Does a sum of classical squares stay positive?

(a) On the line, with [x, p] = i, let H be the Weyl-ordered operator with the symbol h = (3x² + p² − 3)² + 4(x² − 1)². Prove or refute the claim H ≥ 0, and enclose E₀, the infimum of ⟨H⟩.
(b) As in (a), with h = (4x² + p² − 3)² + 4(x² − 1)².

Bounds are rounded outwards (lower ones down, upper ones up). Gaps and percentages come from the rounded numbers as printed.

(a) Expanded, h = 13x⁴ + 6x²p² + p⁴ − 26x² − 6p² + 13. Weyl ordering turns x²p² into px²p − 1/2. So H = p⁴ + 6px²p − 6p² + 13x⁴ − 26x² + 10.

H is real, so take ψ real. Products are reduced by parts: ∫fψψ′ = −½∫f′ψ², ∫fψ′ψ″ = −½∫f′ψ′² and ∫fψψ″ = ∫(½f″ψ² − fψ′²).

The squares
  ‖ψ″ − 3x²ψ + 3ψ‖² = ⟨p⁴ + 6px²p − 6p² + 9x⁴ − 18x² + 3⟩
  4‖x²ψ − ψ‖² = ⟨4x⁴ − 8x² + 4⟩
add up to ⟨H − 3⟩, so E₀ ≥ 3.

Mixing xψ′ into the squares does better:
  ‖ψ″ + (7/2)x²ψ + (7/2)xψ′ + (3/2)ψ‖² = ⟨p⁴ + (21/4)px²p − (13/2)p² + (49/4)x⁴ − (105/4)x² + 4⟩
  (3/4)‖x²ψ + xψ′ + (1/3)ψ‖² = ⟨(3/4)px²p + (3/4)x⁴ − (7/4)x² − 1/6⟩
  (1/2)‖ψ′ + 2xψ‖² = ⟨(1/2)p² + 2x² − 1⟩
These add up to ⟨H − 43/6⟩, so E₀ ≥ 43/6 > 7.166.

The state e^(−5x²/6) has ⟨p⁴⟩ = 25/12, ⟨px²p⟩ = 3/4, ⟨p²⟩ = 5/6, ⟨x⁴⟩ = 27/100 and ⟨x²⟩ = 3/10, so E₀ ≤ 25/12 + 9/2 − 5 + 351/100 − 39/5 + 10 = 547/75 < 7.294.

So 7.166 ≤ E₀ ≤ 7.294, a gap of 1.8% of |E₀|. Numerically (uncertified) E₀ ≈ 7.2753. On the same scale the lower bounds 3.000 and 7.166 miss it by 59% and 1.5%, and the upper by 0.26%. The claim holds here. It can fail: the symbol x²p² gives px²p − 1/2, whose infimum is −1/4.

(b) Expanded, h = 20x⁴ + 8x²p² + p⁴ − 32x² − 6p² + 13. So H = p⁴ + 8px²p − 6p² + 20x⁴ − 32x² + 9.

The squares
  ‖ψ″ − 4x²ψ + (10/3)ψ‖² = ⟨p⁴ + 8px²p − (20/3)p² + 16x⁴ − (80/3)x² + 28/9⟩
  4‖x²ψ − (3/4)ψ‖² = ⟨4x⁴ − 6x² + 9/4⟩
  (2/3)‖ψ′ + xψ‖² = ⟨(2/3)p² + (2/3)x² − 2/3⟩
add up to ⟨H − 155/36⟩, so E₀ ≥ 155/36 > 4.305.

Mixing xψ′ into the squares does better:
  ‖ψ″ + (447/100)x²ψ + (411/100)xψ′ + (93/50)ψ‖² = ⟨p⁴ + (79521/10000)px²p − (783/100)p² + (199809/10000)x⁴ − (384867/10000)x² + 951/200⟩
  (191/10000)‖x²ψ + (283/191)xψ′ − (342/191)ψ‖² = ⟨(80089/1910000)px²p + (191/10000)x⁴ − (1533/10000)x² + 171/1528⟩
  (57/9550)‖xψ′ + (83/19)ψ‖² = ⟨(57/9550)px²p + 7968/90725⟩
  (183/100)‖ψ′ + (116/61)xψ‖² = ⟨(183/100)p² + (10092/1525)x² − 87/25⟩
  (34/1525)‖xψ‖² = ⟨(34/1525)x²⟩
These add up to ⟨H − 7149/950⟩, so E₀ ≥ 7149/950 > 7.525.

The state e^(−x²) has ⟨p⁴⟩ = 3, ⟨px²p⟩ = 3/4, ⟨p²⟩ = 1, ⟨x⁴⟩ = 3/16 and ⟨x²⟩ = 1/4, so E₀ ≤ 3 + 6 − 6 + 15/4 − 8 + 9 = 31/4 = 7.75.

So 7.525 ≤ E₀ ≤ 7.750, a gap of 2.9% of |E₀|. Numerically (uncertified) E₀ ≈ 7.7327. On the same scale the lower bounds 4.305 and 7.525 miss it by 44% and 2.7%, and the upper by 0.22%. The claim holds here.